BH₂⁵⁺ as a symmetric line: a lower bound from the local energy of a Jastrow function, built term by term from a shortlist

Two electrons move around these fixed nuclei, with positions (x, y, z) in bohr:
  1: charge 5 at (0, 0, 0)
  2: charge 1 at (0, 0, 0.4)
  3: charge 1 at (0, 0, −0.4)
E is the ground-state energy. In atomic units, without the constant repulsion between the nuclei, H = −∇²/2 + V, where ∇ acts on the coordinates of both electrons, u is the distance between them, and V is 1/u plus the sum over electrons and nuclei of −(charge)/(distance). Write Δ for ∇².
A variational calculation with many Gaussians gives −31.482, a little above E (computed). The task is to prove a lower bound without a basis set.

Terms that are alike share a coefficient, and are written as sums:
  Σ is over all the nuclei
  Σ_A is over nucleus 1
  Σ_B is over nuclei 2 and 3
  Σ_K is over the pairs (1, 2) and (1, 3), 0.40 apart
  Σ_L is over the pair (2, 3), 0.80 apart
Inside a sum, a is an electron's distance from the first nucleus and b from the second. So |∇a| = 1 and Δa = 2/a, and c = ∇a·∇b is the cosine of the angle between the directions to the two nuclei. Also r² = x² + y² + z². A term for one electron stands for its sum over both.
Terms for both electrons depend on u and, inside a sum, on the electrons' distances a₁ and a₂ from the nucleus, on Hylleraas's coordinates s = a₁ + a₂ and t = a₁ − a₂, and on the scalar product h of their positions measured from it. In those terms p = a₁a₂, and c is instead h/p, the cosine of the angle between the electrons. Then
  |∇s|² = 2, |∇t|² = 2, |∇u|² = 2, |∇h|² = (s² + t²)/2, ∇s·∇t = 0, ∇s·∇u = s(1 − c)/u, ∇s·∇h = sc, ∇t·∇u = t(1 + c)/u, ∇t·∇h = −tc, ∇u·∇h = −u, Δs = 2s/p, Δt = −2t/p, Δu = 4/u, Δh = 0.

The local energy of φ = exp(−S) is
  W = Hφ/φ = V + ΔS/2 − |∇S|²/2.
For any state ψ, integration by parts gives ⟨ψ|H − W|ψ⟩ = ∫|∇ψ − ψ∇φ/φ|²/2 ≥ 0, so E ≥ inf W (Barta's inequality). Here S must be finite inside the region. It may have cusps, but no kink across a surface, which would add a delta function to W. W is concave in the coefficients of S, so optimizing them is a convex problem with one constraint for each configuration, and only a few constraints are active. Adding a multiple of f to S changes W at the rate Δf/2 − ∇S·∇f. It can raise the best bound by at most its coefficient times the sum of these rates, weighted by the active constraints' Lagrange multipliers. Limits are for ε → 0⁺. Where W diverges, the constraint is that its leading coefficient is not negative, and the rates are those of that coefficient. The rates use the printed coefficients. Multipliers and optimized values are only computed. The multipliers add up to 1, apart from those where W diverges, and negligible ones are left out. “Proved” means that W ≥ the bound was verified for all configurations by interval arithmetic on boxes, with 1/r as a coordinate far away, and with each pole bounded through its coefficient. In six dimensions that is costly, so only the last S is proved. To keep it affordable, the optimization holds the coefficient of each pole at a nucleus above 0.06, and that of 1/u above 0.15. The proved bound is rounded down, and the gaps and the final percentage come from the printed energies.

Start with S = α Σ_A(a) + β Σ_B(a), a product of orbitals on all the nuclei. W's poles at the nuclei must not be negative, so α ≥ 5 and β ≥ 1. But far away all the ∇a are parallel, so |∇S|² tends to at least 98, and the best bound is only −49. S needs each cusp only near its own nucleus.

The first new term comes from a scan of logarithms and reciprocals of sums over the nuclei, with constants sized from the charges and the variational calculation. Every candidate in turn is added, with all the coefficients roughly optimized, and one is picked by how much of the gap to the computed E it closes, with a penalty for its length. The other candidates shown are sampled afterwards, favouring those that gain, but leaving out any that beat it or nearly tie.

Round 1. About 70 candidates are tried for a term γf, including these:
  f = ln(Σ(1/(1 + a)²)), for which, with m for the sum, ∇m = Σ((−2/(1 + a)³)∇a), Δm = Σ(6/(1 + a)⁴ − 4/(a(1 + a)³)) and Δf = Δm/m − |∇m|²/m².
  f = 1/Σ(1/(1 + a)), for which, with m for the sum, ∇m = Σ((−1/(1 + a)²)∇a), Δm = Σ(2/(1 + a)³ − 2/(a(1 + a)²)) and Δf = 2|∇m|²/m³ − Δm/m².
  f = 1/Σ(1/(0.5 + a)), for which, with m for the sum, ∇m = Σ((−1/(0.5 + a)²)∇a), Δm = Σ(2/(0.5 + a)³ − 2/(a(0.5 + a)²)) and Δf = 2|∇m|²/m³ − Δm/m².
  f = ln(10 Σ_A(exp(−2.5a)) + Σ_B(exp(−2.5a))).
With all the coefficients optimized again:
  f | best γ | bound
  ln(Σ(1/(1 + a)²)) | −1.4 | −34.5
  1/Σ(1/(1 + a)) | 8.7 | −33.8
  1/Σ(1/(0.5 + a)) | 5.7 | −33.9
  ln(10 Σ_A(exp(−2.5a)) + Σ_B(exp(−2.5a))) | −2.1 | −33.1
Keep ln(10 Σ_A(exp(−2.5a)) + Σ_B(exp(−2.5a))), so that S = α Σ_A(a) + β Σ_B(a) + γ ln(10 Σ_A(exp(−2.5a)) + Σ_B(exp(−2.5a))).
Refined further, the optimum has γ ≈ −2.1, β ≈ −0.0282 and α ≈ 0.18, and before rounding gives inf W ≈ −33.05 (computed), which leaves a gap of 1.6 to the computed E.
At the optimum, the active constraints are:
  (1) electron 1 at (−0.22, 0, 0.16), 0.27 from nucleus 1; electron 2 at (0.22, 0, −0.17), 0.28 from nucleus 1; u ≈ 0.55: multiplier 1
  (2) electron 1 at (ε, 0, 0), on nucleus 1; electron 2 at (3, 0, −0.3), 3.0 from nuclei 1 and 3; u ≈ 3.0: εW → α − 2.33γ − 5 (to three digits), multiplier 2.7
  (3) electron 1 at (ε, 0, 0.4), on nucleus 2; electron 2 at (0.05, 0, −0.19), 0.20 from nucleus 1; u ≈ 0.59: εW → β − 0.519γ − 1 (to three digits), multiplier 0.26

Later terms often gain nothing until others are there, so a larger search, which is not shown, first makes a shortlist. From about 240 simple terms, sized in the same way, it adds many to S, picking each to reduce the mean square of W's shortfall below a goal near the computed E. It then drops the least useful of them until 10 are left, and repeats the adding and dropping twice more.
The later rounds go back to the S of round 1, and only decide in what order to add these terms, and when to stop. Each optimizes roughly with every unused one, then fully with the three that look best, and keeps the best of those. Their pairs are tried too, and the best pair is kept instead if it does clearly better and none of the three gains much alone. Only then are the pairs shown, without near-ties. A few other terms are drawn at random for comparison. They are never kept, and are left out if they nearly tie with the best of the three, or beat it.

Round 2. The shortlist has 10 candidates for a term δf, and these look best:
  f = ln(0.3 + u), Δf = 4/(u(0.3 + u)) − 2/(0.3 + u)².
  f = u/(0.3 + u), Δf = 4/(u(0.3 + u)) − 8/(0.3 + u)² + 4u/(0.3 + u)³.
  f = Σ_A(u²/(0.5 + s)³), Δf = Σ_A(12/(0.5 + s)³ − 12s(1 − c)/(0.5 + s)⁴ − 6su²/(p(0.5 + s)⁴) + 24u²/(0.5 + s)⁵).
Others, for comparison:
  f = Σ_L(ab/(0.2 + a + b)), Δf = Σ_L(2a/(b(0.2 + a + b)) + 2b/(a(0.2 + a + b)) + 2c/(0.2 + a + b) − 2a(2 + c)/(0.2 + a + b)² − 2b(2 + c)/(0.2 + a + b)² + 4ab(1 + c)/(0.2 + a + b)³).
  f = Σ_A(h²/(0.2 + s)⁴), Δf = Σ_A((s² + t²)/(0.2 + s)⁴ − 8h²s/(p(0.2 + s)⁵) − 16hsc/(0.2 + s)⁵ + 40h²/(0.2 + s)⁶).
With all the coefficients optimized again:
  f | rates at (1), (2), (3) | weighted sum | best δ | bound
  ln(0.3 + u) | −8.9, 0, 0 | −8.9 | −0.094 | −32.46
  u/(0.3 + u) | −3.6, 0, 0 | −3.6 | −0.13 | −32.61
  Σ_A(u²/(0.5 + s)³) | −4.9, −0.18, 0 | −5.4 | −0.10 | −32.63
  Σ_L(ab/(0.2 + a + b)) | −0.185, 0, 0.800 | 0.023 | no gain (meaning under about 1% of what is left to gain)
  Σ_A(h²/(0.2 + s)⁴) | −1.3, 0, 0 | −1.3 | −0.25 | −32.81
Keep ln(0.3 + u), so that S = α Σ_A(a) + β Σ_B(a) + γ ln(10 Σ_A(exp(−2.5a)) + Σ_B(exp(−2.5a))) + δ ln(0.3 + u).
Refined further, the optimum has δ ≈ −0.0954, γ ≈ −2.19, β ≈ −0.0767 and α ≈ −0.00715, and before rounding gives inf W ≈ −32.46 (computed), which leaves a gap of 0.98.
At the optimum, the active constraints are:
  (1) electron 1 at (0.107, 0, 0.025), 0.11 from nucleus 1; electron 2 at (0.673, 0, 0.141), 0.69 from nucleus 1; u ≈ 0.58: multiplier 0.74
  (2) electron 1 at (0.09, 0, −0.23), 0.19 from nucleus 3; electron 2 at (−0.09, 0, 0.23), 0.19 from nucleus 2; u ≈ 0.49: multiplier 0.26
  (3) electron 1 at (ε, 0, 0.4), on nucleus 2; electron 2 at (0.05, 0, −0.19), 0.20 from nucleus 1; u ≈ 0.59: εW → β − 0.519γ − 1 (to three digits), multiplier 0.37

Round 3. The shortlist has nine candidates for a term ηf, and these look best:
  f = Σ(t²/(0.3 + u)²), Δf = Σ(4/(0.3 + u)² − 4t²/(p(0.3 + u)²) − 8t²(2 + c)/(u(0.3 + u)³) + 12t²/(0.3 + u)⁴).
  f = Σ_A(u²/(0.5 + s)³).
  f = Σ_A(t²/(0.3 + u)), Δf = Σ_A(4/(0.3 + u) − 4t²/(p(0.3 + u)) − 4t²(2 + c)/(u(0.3 + u)²) + 4t²/(0.3 + u)³).
Others, for comparison:
  f = ln(10 Σ_A(exp(−10a)) + Σ_B(exp(−10a))).
  f = Σ(h/(0.2 + s)³), Δf = Σ(−6hs/(p(0.2 + s)⁴) − 6sc/(0.2 + s)⁴ + 24h/(0.2 + s)⁵).
  f = Σ_B(t²/(0.5 + s + u)), Δf = Σ_B(4/(0.5 + s + u) − 4t²/(p(0.5 + s + u)) − 4t²(2 + c)/(u(0.5 + s + u)²) − 2st²/(p(0.5 + s + u)²) + 4st²(1 − c)/(u(0.5 + s + u)³) + 8t²/(0.5 + s + u)³).
With all the coefficients optimized again:
  f | rates at (1), (2), (3) | weighted sum | best η | bound
  Σ(t²/(0.3 + u)²) | −24, −18, −1.5 | −23 | −0.027 | −32.08
  Σ_A(u²/(0.5 + s)³) | 3.8, −5.3, 0 | 1.4 | 0.049 | −32.39
  Σ_A(t²/(0.3 + u)) | −11, 2.5, 0 | −7.5 | −0.065 | −32.11
  ln(10 Σ_A(exp(−10a)) + Σ_B(exp(−10a))) | −0.81, 25, −8.4 | 2.8 | no gain
  Σ(h/(0.2 + s)³) | −8.2, 7.5, 0 | −4.1 | −0.029 | −32.37
  Σ_B(t²/(0.5 + s + u)) | −1.3, −8.6, −0.83 | −3.5 | −0.035 | −32.40
Keep Σ(t²/(0.3 + u)²), so that S = α Σ_A(a) + β Σ_B(a) + γ ln(10 Σ_A(exp(−2.5a)) + Σ_B(exp(−2.5a))) + δ ln(0.3 + u) + η Σ(t²/(0.3 + u)²).
Refined further, the optimum has η ≈ −0.0273, δ ≈ −0.128, γ ≈ −2.13, β ≈ −0.0455 and α ≈ 0.103, and before rounding gives inf W ≈ −32.08 (computed), which leaves a gap of 0.60.
At the optimum, the active constraints are:
  (1) electron 1 at (0.23, 0, 0.1), 0.25 from nucleus 1; electron 2 at (−0.23, 0, 0.1), 0.25 from nucleus 1; u ≈ 0.46: multiplier 0.48
  (2) electron 1 at (0.05, 0.02, 0.09), 0.10 from nucleus 1; electron 2 at (0.28, 0, 0.3), 0.30 from nucleus 2; u ≈ 0.31: multiplier 0.35
  (3) electron 1 at (0.05, 0.1, −0.01), 0.11 from nucleus 1; electron 2 at (0.9/ε, 0, 0.4/ε), far away: multiplier 0.17
  (4) electron 1 at (ε, 0, 0.4), on nucleus 2; electron 2 at (0.9/ε, 0, −0.4/ε), far away: εW → β − 0.519γ − 1 (to three digits), multiplier 0.8
  (5) electron 1 at (ε, 0, 0), on nucleus 1; electron 2 at (1/ε, 0, 0.1/ε), far away: εW → α − 2.33γ − 5 (to three digits), multiplier 0.39
  (6) electron 1 at (0.03, 0, 0.11), 0.11 from nucleus 1; electron 2 at (0.03 + 0.8ε, −0.3ε, 0.11 + 0.5ε), 0.11 from nucleus 1; u → 0: εW → 6.73δ + 1.01 (to three digits), multiplier 0.15

Round 4. The shortlist has eight candidates for a term ζf, and these look best:
  f = Σ_K(a/(0.05 + b)), Δf = Σ_K(2/(a(0.05 + b)) − 2a/(b(0.05 + b)²) − 2c/(0.05 + b)² + 2a/(0.05 + b)³).
  f = Σ_A(1/((0.1 + a₁²)(0.1 + a₂²))).
  f = Σ_A(t²u/(0.2 + s)³), Δf = Σ_A(4t²(2 + c)/(u(0.2 + s)³) + 4u/(0.2 + s)³ − 4t²u/(p(0.2 + s)³) + 6st²(c − 1)/(u(0.2 + s)⁴) − 6st²u/(p(0.2 + s)⁴) + 24t²u/(0.2 + s)⁵).
Others, for comparison:
  f = Σ_A(1/((0.3 + a₁²)(0.3 + a₂²))).
  f = Σ_B(u/(0.5 + s)²), Δf = Σ_B(4/(u(0.5 + s)²) − 4s(1 − c)/(u(0.5 + s)³) − 4su/(p(0.5 + s)³) + 12u/(0.5 + s)⁴).
  f = Σ(t²/(0.5 + s)), Δf = Σ(4/(0.5 + s) − 4t²/(p(0.5 + s)) − 2st²/(p(0.5 + s)²) + 4t²/(0.5 + s)³).
With all the coefficients optimized again:
  f | rates at (1), (2), (3), (4), (5), (6) | weighted sum | best ζ | bound
  Σ_K(a/(0.05 + b)) | −6.7, 16, 15, −160, 4.4, 0 | −120 | −0.00019 | −32.07
  Σ_A(1/((0.1 + a₁²)(0.1 + a₂²))) | 470, −36, 0, 0, 0, 0 | 210 | 0.00033 | −32.06
  Σ_A(t²u/(0.2 + s)³) | 2.7, 4.1, 0, 0, 0, 0 | 2.7 | 0.019 | −32.05
  Σ_A(1/((0.3 + a₁²)(0.3 + a₂²))) | 6.5, −5.2, 0, 0, 0, 0 | 1.3 | no gain
  Σ_B(u/(0.5 + s)²) | −5.4, 4.2, 0, 0, 0, 2.6 | −0.73 | no gain
  Σ(t²/(0.5 + s)) | 4.8, 1.1, −34, −3.0, −3.0, 0 | −6.7 | no gain
Keep Σ_A(t²u/(0.2 + s)³), so that S = α Σ_A(a) + β Σ_B(a) + γ ln(10 Σ_A(exp(−2.5a)) + Σ_B(exp(−2.5a))) + δ ln(0.3 + u) + η Σ(t²/(0.3 + u)²) + ζ Σ_A(t²u/(0.2 + s)³).
Refined further, the optimum has ζ ≈ 0.0189, η ≈ −0.0245, δ ≈ −0.127, γ ≈ −2.16, β ≈ −0.0598 and α ≈ 0.0595, and before rounding gives inf W ≈ −32.05 (computed), which leaves a gap of 0.57.
At the optimum, the active constraints are:
  (1) electron 1 at (−0.016, 0.077, 0.103), 0.13 from nucleus 1; electron 2 at (0.273, 0, 0.319), 0.28 from nucleus 2; u ≈ 0.37: multiplier 0.71
  (2) electron 1 at (−0.1, 0, 0.08), 0.13 from nucleus 1; electron 2 at (12.4, 0, −6), 14 from nuclei 1, 2 and 3; u ≈ 14: multiplier 0.23
  (3) electron 1 at (0.22, 0, 0.13), 0.26 from nucleus 1; electron 2 at (−0.22, 0, 0.13), 0.26 from nucleus 1; u ≈ 0.44: multiplier 0.06
  (4) electron 1 at (ε, 0, 0), on nucleus 1; electron 2 at (0.56, 0, 0.51), 0.57 from nucleus 2; u ≈ 0.76: εW → α − 2.33γ − 1.35η − 2.86ζ − 5 (to three digits), multiplier 0.49
  (5) electron 1 at (ε, 0, 0.4), on nucleus 2; electron 2 at (1/ε, 0, 0.1/ε), far away: εW → β − 0.519γ − 1 (to three digits), multiplier 0.32

Round 5. The shortlist has seven candidates for a term κf, and these look best:
  f = Σ_A(1/(0.02 + a²)), Δf = Σ_A(8a²/(0.02 + a²)³ − 6/(0.02 + a²)²).
  f = Σ_A(t²/(0.3 + u)).
  f = Σ_A(1/((0.1 + a₁²)(0.1 + a₂²))).
Others, for comparison:
  f = Σ_A(t²/(1 + s)²), Δf = Σ_A(4/(1 + s)² − 4t²/(p(1 + s)²) − 4st²/(p(1 + s)³) + 12t²/(1 + s)⁴).
  f = Σ_B(1/(0.2 + s)), Δf = Σ_B(4/(0.2 + s)³ − 2s/(p(0.2 + s)²)).
  f = Σ_A(h²/(0.5 + s)⁴), Δf = Σ_A((s² + t²)/(0.5 + s)⁴ − 8h²s/(p(0.5 + s)⁵) − 16hsc/(0.5 + s)⁵ + 40h²/(0.5 + s)⁶).
  f = Σ(ln(1 + s)), Δf = Σ(2s/(p(1 + s)) − 2/(1 + s)²).
With all the coefficients optimized again:
  f | rates at (1), (2), (3), (4), (5) | weighted sum | best κ | bound
  Σ_A(1/(0.02 + a²)) | 210, 61, 700, 0, 0 | 210 | 0.000065 | −32.04
  Σ_A(t²/(0.3 + u)) | −2.8, −5.9, 2.7, −1.4, 0 | −3.9 | −0.021 | −32.01
  Σ_A(1/((0.1 + a₁²)(0.1 + a₂²))) | 100, −0.41, 480, 0, 0 | 100 | 0.00037 | −32.04
  Σ_A(t²/(1 + s)²) | −0.33, −0.69, 0.88, −0.70, 0 | −0.68 | −0.076 | −32.02
  Σ_B(1/(0.2 + s)) | −4.7, 0.038, 0.90, 0, 0 | −3.3 | no gain
  Σ_A(h²/(0.5 + s)⁴) | 0.053, −0.0013, 0.016, 0, 0 | 0.038 | no gain
  Σ(ln(1 + s)) | 1.5, −0.68, −1.9, 0.57, 0 | 1.1 | no gain
Some pairs, as κf + νg:
  f | g | best κ, ν | bound
  Σ_A(1/((0.1 + a₁²)(0.1 + a₂²))) | Σ_A(1/(0.02 + a²)) | 0.00039, −0.000026 | −32.04
  Σ_A(t²/(0.3 + u)) | Σ_A(1/((0.1 + a₁²)(0.1 + a₂²))) | −0.057, 0.00041 | −31.87
  Σ_A(t²/(0.3 + u)) | Σ_A(1/(0.02 + a²)) | −0.059, 0.00020 | −31.94
Keep Σ_A(t²/(0.3 + u)) and Σ_A(1/((0.1 + a₁²)(0.1 + a₂²))), so that S = α Σ_A(a) + β Σ_B(a) + γ ln(10 Σ_A(exp(−2.5a)) + Σ_B(exp(−2.5a))) + δ ln(0.3 + u) + η Σ(t²/(0.3 + u)²) + ζ Σ_A(t²u/(0.2 + s)³) + κ Σ_A(t²/(0.3 + u)) + ν Σ_A(1/((0.1 + a₁²)(0.1 + a₂²))).
Refined further, the optimum has ν ≈ 0.000399, κ ≈ −0.0556, ζ ≈ 0.0267, η ≈ −0.0106, δ ≈ −0.128, γ ≈ −2.14, β ≈ −0.0508 and α ≈ 0.0789, and before rounding gives inf W ≈ −31.87 (computed), which leaves a gap of 0.39.
At the optimum, the active constraints with the largest multipliers, apart from those where W diverges, are:
  (1) electron 1 at (0.17, 0, −0.17), 0.24 from nucleus 1; electron 2 at (−0.17, 0, 0.17), 0.24 from nucleus 1; u ≈ 0.48: multiplier 0.38
  (2) electron 1 at (−0.17, 0, 0.09), 0.19 from nucleus 1; electron 2 at (0.9/ε, 0, −0.5/ε), far away: multiplier 0.33
  (3) electron 1 at (0.146, 0, 0.081), 0.17 from nucleus 1; electron 2 at (−0.146, 0, 0.081), 0.17 from nucleus 1; u ≈ 0.29: multiplier 0.19
  (4) electron 1 at (0.05, 0, 0.08), 0.094 from nucleus 1; electron 2 at (0.2, 0, 0.24), 0.26 from nucleus 2; u ≈ 0.22: multiplier 0.1

Round 6. The shortlist has five candidates for a term τf, and these look best:
  f = Σ_B(ln(0.2 + a²)), Δf = Σ_B(6/(0.2 + a²) − 4a²/(0.2 + a²)²).
  f = Σ_A(1/(0.02 + a²)).
  f = Σ_A(u²/(0.5 + s)³).
Others, for comparison:
  f = ln(1.5 Σ_A(exp(−6a)) + Σ_B(exp(−6a))).
  f = Σ_B(t²/(0.3 + u)²), Δf = Σ_B(4/(0.3 + u)² − 4t²/(p(0.3 + u)²) − 8t²(2 + c)/(u(0.3 + u)³) + 12t²/(0.3 + u)⁴).
  f = Σ_K(a/(0.5 + b)), Δf = Σ_K(2/(a(0.5 + b)) − 2a/(b(0.5 + b)²) − 2c/(0.5 + b)² + 2a/(0.5 + b)³).
With all the coefficients optimized again:
  f | best τ | bound
  Σ_B(ln(0.2 + a²)) | 0.0083 | −31.83
  Σ_A(1/(0.02 + a²)) | 0.00010 | −31.85
  Σ_A(u²/(0.5 + s)³) | −0.010 | −31.86
  ln(1.5 Σ_A(exp(−6a)) + Σ_B(exp(−6a))) | 0.0083 | −31.86
  Σ_B(t²/(0.3 + u)²) | no gain
  Σ_K(a/(0.5 + b)) | 0.039 | −31.85
Keep Σ_B(ln(0.2 + a²)), so that S = α Σ_A(a) + β Σ_B(a) + γ ln(10 Σ_A(exp(−2.5a)) + Σ_B(exp(−2.5a))) + δ ln(0.3 + u) + η Σ(t²/(0.3 + u)²) + ζ Σ_A(t²u/(0.2 + s)³) + κ Σ_A(t²/(0.3 + u)) + ν Σ_A(1/((0.1 + a₁²)(0.1 + a₂²))) + τ Σ_B(ln(0.2 + a²)).
Refined further, the optimum has τ ≈ 0.00836, ν ≈ 0.00047, κ ≈ −0.0679, ζ ≈ 0.0279, η ≈ −0.00527, δ ≈ −0.128, γ ≈ −2.15, β ≈ −0.0562 and α ≈ 0.0548, and before rounding gives inf W ≈ −31.83 (computed), which leaves a gap of 0.35.
At the optimum, the active constraints with the largest multipliers, apart from those where W diverges, are:
  (1) electron 1 at (−0.154, 0, 0), 0.15 from nucleus 1; electron 2 at (0.603, 0, 0), 0.60 from nucleus 1; u ≈ 0.76: multiplier 0.415
  (2) electron 1 at (0.149, 0, −0.112), 0.19 from nucleus 1; electron 2 at (−0.15, 0, 0.112), 0.19 from nucleus 1; u ≈ 0.37: multiplier 0.41
  (3) electron 1 at (0.08, 0, 0.05), 0.094 from nucleus 1; electron 2 at (0.26, 0, 0.22), 0.32 from nucleus 2; u ≈ 0.25: multiplier 0.09
  (4) electron 1 at (0.21, 0, 0), 0.21 from nucleus 1; electron 2 at (−1/ε, 0, 0), far away: multiplier 0.08

Round 7. The shortlist has four candidates for a term ξf, and these look best:
  f = Σ_K(a/(0.05 + b)).
  f = Σ_A(u²/(0.5 + s)³).
  f = u/(0.3 + u).
Others, for comparison:
  f = Σ_B(1/(0.5 + s)), Δf = Σ_B(4/(0.5 + s)³ − 2s/(p(0.5 + s)²)).
  f = Σ_A(ln(1 + s + u)), Δf = Σ_A(4/(u(1 + s + u)) + 2s/(p(1 + s + u)) − 4/(1 + s + u)² − 2s(1 − c)/(u(1 + s + u)²)).
  f = Σ_B(t²/((0.5 + s)(0.5 + u))).
With all the coefficients optimized again:
  f | best ξ | bound
  Σ_K(a/(0.05 + b)) | −0.00043 | −31.79
  Σ_A(u²/(0.5 + s)³) | −0.016 | −31.79
  u/(0.3 + u) | 0.024 | −31.78
  Σ_B(1/(0.5 + s)) | no gain
  Σ_A(ln(1 + s + u)) | −0.051 | −31.82
  Σ_B(t²/((0.5 + s)(0.5 + u))) | no gain
Keep u/(0.3 + u), so that S = α Σ_A(a) + β Σ_B(a) + γ ln(10 Σ_A(exp(−2.5a)) + Σ_B(exp(−2.5a))) + δ ln(0.3 + u) + η Σ(t²/(0.3 + u)²) + ζ Σ_A(t²u/(0.2 + s)³) + κ Σ_A(t²/(0.3 + u)) + ν Σ_A(1/((0.1 + a₁²)(0.1 + a₂²))) + τ Σ_B(ln(0.2 + a²)) + ξu/(0.3 + u).
Refined further, the optimum has ξ ≈ 0.0237, τ ≈ 0.018, ν ≈ 0.000461, κ ≈ −0.0913, ζ ≈ 0.0455, η ≈ −0.00443, δ ≈ −0.151, γ ≈ −2.21, β ≈ −0.0873 and α ≈ −0.0588, and before rounding gives inf W ≈ −31.78 (computed), which leaves a gap of 0.30.
At the optimum, the active constraints with the largest multipliers, apart from those where W diverges, are:
  (1) electron 1 at (−0.03, 0.17, 0), 0.17 from nucleus 1; electron 2 at (0.53, 0, 0), 0.53 from nucleus 1; u ≈ 0.59: multiplier 0.42
  (2) electron 1 at (0.01, 0.15, 0.17), 0.23 from nucleus 1; electron 2 at (0.15, 0, −0.17), 0.23 from nucleus 1; u ≈ 0.40: multiplier 0.19
  (3) electron 1 at (−0.03, 0.14, 0.07), 0.16 from nucleus 1; electron 2 at (0.14, 0, 0.07), 0.16 from nucleus 1; u ≈ 0.22: multiplier 0.16
  (4) electron 1 at (0.1, 0, 0.05), 0.11 from nucleus 1; electron 2 at (0.21, 0, 0.2), 0.29 from nuclei 1 and 2; u ≈ 0.19: multiplier 0.14

Round 8. The shortlist has three candidates for a term θf:
  f = Σ_A(u²/(0.5 + s)³).
  f = Σ_K(a/(0.05 + b)).
  f = Σ_A(1/(0.02 + a²)).
Others, for comparison:
  f = Σ_L((a − b)²/(a + b)²), Δf = Σ_L(4(a − b)/(a(a + b)²) − 4(a − b)/(b(a + b)²) + 4(1 − c)/(a + b)² − 4(a − b)²/(a(a + b)³) − 4(a − b)²/(b(a + b)³) + 12(1 + c)(a − b)²/(a + b)⁴).
  f = Σ_B(u²/(0.5 + s)²), Δf = Σ_B(12/(0.5 + s)² − 8s(1 − c)/(0.5 + s)³ − 4su²/(p(0.5 + s)³) + 12u²/(0.5 + s)⁴).
  f = Σ_B(t²/((0.5 + s)²(0.5 + u))).
With all the coefficients optimized again:
  f | best θ | bound
  Σ_A(u²/(0.5 + s)³) | no gain
  Σ_K(a/(0.05 + b)) | −0.0019 | −31.74
  Σ_A(1/(0.02 + a²)) | 0.00015 | −31.73
  Σ_L((a − b)²/(a + b)²) | −0.0089 | −31.78
  Σ_B(u²/(0.5 + s)²) | no gain
  Σ_B(t²/((0.5 + s)²(0.5 + u))) | no gain
Keep Σ_A(1/(0.02 + a²)), so that S = α Σ_A(a) + β Σ_B(a) + γ ln(10 Σ_A(exp(−2.5a)) + Σ_B(exp(−2.5a))) + δ ln(0.3 + u) + η Σ(t²/(0.3 + u)²) + ζ Σ_A(t²u/(0.2 + s)³) + κ Σ_A(t²/(0.3 + u)) + ν Σ_A(1/((0.1 + a₁²)(0.1 + a₂²))) + τ Σ_B(ln(0.2 + a²)) + ξu/(0.3 + u) + θ Σ_A(1/(0.02 + a²)).
Refined further, the optimum has θ ≈ 0.000155, ξ ≈ 0.036, τ ≈ 0.0234, ν ≈ 0.0004, κ ≈ −0.105, ζ ≈ 0.0569, η ≈ −0.00492, δ ≈ −0.16, γ ≈ −2.24, β ≈ −0.106 and α ≈ −0.124, and before rounding gives inf W ≈ −31.734 (computed), which leaves a gap of 0.25.
At the optimum, the active constraints with the largest multipliers, apart from those where W diverges, are:
  (1) electron 1 at (−0.03, 0.19, 0.07), 0.20 from nucleus 1; electron 2 at (0.46, 0, −0.1), 0.47 from nucleus 1; u ≈ 0.55: multiplier 0.32
  (2) electron 1 at (0.044, 0.067, 0.055), 0.097 from nucleus 1; electron 2 at (0.157, 0, 0.179), 0.24 from nucleus 1; u ≈ 0.18: multiplier 0.27
  (3) electron 1 at (−0.093, 0, 0), 0.093 from nucleus 1; electron 2 at (0.526, 0, 0), 0.53 from nucleus 1; u ≈ 0.62: multiplier 0.17
  (4) electron 1 at (0.15, 0.13, −0.2), 0.28 from nuclei 1 and 3; electron 2 at (0.2, 0, 0.2), 0.28 from nuclei 1 and 2; u ≈ 0.42: multiplier 0.16

Round 9. The shortlist has two candidates for a term ωf:
  f = Σ_A(u²/(0.5 + s)³).
  f = Σ_K(a/(0.05 + b)).
Others, for comparison:
  f = ln(Σ(exp(−5a))), for which, with m for the sum, ∇m = Σ((−5 exp(−5a))∇a), Δm = Σ((25 − 10/a) exp(−5a)) and Δf = Δm/m − |∇m|²/m².
  f = ln(Σ(1/(0.5 + a)⁴)), for which, with m for the sum, ∇m = Σ((−4/(0.5 + a)⁵)∇a), Δm = Σ(20/(0.5 + a)⁶ − 8/(a(0.5 + a)⁵)) and Δf = Δm/m − |∇m|²/m².
  f = Σ_B(u/(0.5 + s)²).
  f = z²/√(0.2 + r²), Δf = −7z²/((0.2 + r²)√(0.2 + r²)) + 3r²z²/((0.2 + r²)²√(0.2 + r²)) + 2/√(0.2 + r²).
With all the coefficients optimized again:
  f | best ω | bound
  Σ_A(u²/(0.5 + s)³) | no gain
  Σ_K(a/(0.05 + b)) | −0.00059 | −31.688
  ln(Σ(exp(−5a))) | 0.018 | −31.715
  ln(Σ(1/(0.5 + a)⁴)) | −0.011 | −31.724
  Σ_B(u/(0.5 + s)²) | 0.0067 | −31.728
  z²/√(0.2 + r²) | 0.018 | −31.719
Keep Σ_K(a/(0.05 + b)), so that S = α Σ_A(a) + β Σ_B(a) + γ ln(10 Σ_A(exp(−2.5a)) + Σ_B(exp(−2.5a))) + δ ln(0.3 + u) + η Σ(t²/(0.3 + u)²) + ζ Σ_A(t²u/(0.2 + s)³) + κ Σ_A(t²/(0.3 + u)) + ν Σ_A(1/((0.1 + a₁²)(0.1 + a₂²))) + τ Σ_B(ln(0.2 + a²)) + ξu/(0.3 + u) + θ Σ_A(1/(0.02 + a²)) + ω Σ_K(a/(0.05 + b)).
Refined further, the optimum has ω ≈ −0.000485, θ ≈ 0.000174, ξ ≈ 0.0451, τ ≈ 0.0255, ν ≈ 0.000424, κ ≈ −0.0978, ζ ≈ 0.0524, η ≈ −0.00899, δ ≈ −0.164, γ ≈ −2.05, β ≈ −0.0818 and α ≈ 0.321, and before rounding gives inf W ≈ −31.688 (computed), which leaves a gap of 0.21.
At the optimum, the active constraints with the largest multipliers, apart from those where W diverges, are:
  (1) electron 1 at (−0.03, 0.25, 0.22), 0.31 from nucleus 2; electron 2 at (0.26, 0, −0.22), 0.32 from nucleus 3; u ≈ 0.58: multiplier 0.33
  (2) electron 1 at (−0.01, 0.23, −0.01), 0.23 from nucleus 1; electron 2 at (0.5, 0, 0.09), 0.51 from nucleus 1; u ≈ 0.57: multiplier 0.26
  (3) electron 1 at (0.071, 0, 0.074), 0.10 from nucleus 1; electron 2 at (−0.058, 0, 0.295), 0.12 from nucleus 2; u ≈ 0.26: multiplier 0.18
  (4) electron 1 at (0.054, 0.066, 0), 0.085 from nucleus 1; electron 2 at (0.197, 0, 0), 0.20 from nucleus 1; u ≈ 0.16: multiplier 0.16

Round 10. The shortlist has one candidate for a term σf:
  f = Σ_A(u²/(0.5 + s)³).
Others, for comparison:
  f = Σ_A(√(0.02 + a²)), Δf = Σ_A(3/√(0.02 + a²) − a²/((0.02 + a²)√(0.02 + a²))).
  f = Σ_K(ln(0.05 + (a − b)²)), Δf = Σ_K(4(a − b)/(a(0.05 + (a − b)²)) − 4(a − b)/(b(0.05 + (a − b)²)) + 4(1 − c)/(0.05 + (a − b)²) + 8(a − b)²(c − 1)/(0.05 + (a − b)²)²).
With all the coefficients optimized again:
  f | best σ | bound
  Σ_A(u²/(0.5 + s)³) | 0.026 | −31.673
  Σ_A(√(0.02 + a²)) | no gain
  Σ_K(ln(0.05 + (a − b)²)) | no gain
Keep Σ_A(u²/(0.5 + s)³), so that S = α Σ_A(a) + β Σ_B(a) + γ ln(10 Σ_A(exp(−2.5a)) + Σ_B(exp(−2.5a))) + δ ln(0.3 + u) + η Σ(t²/(0.3 + u)²) + ζ Σ_A(t²u/(0.2 + s)³) + κ Σ_A(t²/(0.3 + u)) + ν Σ_A(1/((0.1 + a₁²)(0.1 + a₂²))) + τ Σ_B(ln(0.2 + a²)) + ξu/(0.3 + u) + θ Σ_A(1/(0.02 + a²)) + ω Σ_K(a/(0.05 + b)) + σ Σ_A(u²/(0.5 + s)³).
Refined further, the optimum has σ ≈ 0.0258, ω ≈ −0.00413, θ ≈ 0.000139, ξ ≈ 0.0785, τ ≈ 0.0313, ν ≈ 0.000401, κ ≈ −0.101, ζ ≈ 0.0402, η ≈ −0.00867, δ ≈ −0.192, γ ≈ −1.96, β ≈ −0.0755 and α ≈ 0.515, and before rounding gives inf W ≈ −31.673 (computed), which leaves a gap of 0.19.

With the coefficients rounded one at a time, optimizing the rest again, and with room left for the interval arithmetic,
  S = 0.528 Σ_A(a) − 0.074 Σ_B(a) − 1.96 ln(10 Σ_A(exp(−2.5a)) + Σ_B(exp(−2.5a))) − 0.193 ln(0.3 + u) − 0.01 Σ(t²/(0.3 + u)²) + 0.04 Σ_A(t²u/(0.2 + s)³) − 0.097 Σ_A(t²/(0.3 + u)) + 0.0004 Σ_A(1/((0.1 + a₁²)(0.1 + a₂²))) + 0.03 Σ_B(ln(0.2 + a²)) + 0.08u/(0.3 + u) + 0.00014 Σ_A(1/(0.02 + a²)) − 0.004 Σ_K(a/(0.05 + b)) + 0.026 Σ_A(u²/(0.5 + s)³)
is proved to give E ≥ −31.7. Without the electrons' repulsion the energy would be −34.59 (computed), so the bound recovers about 93% of what the repulsion adds.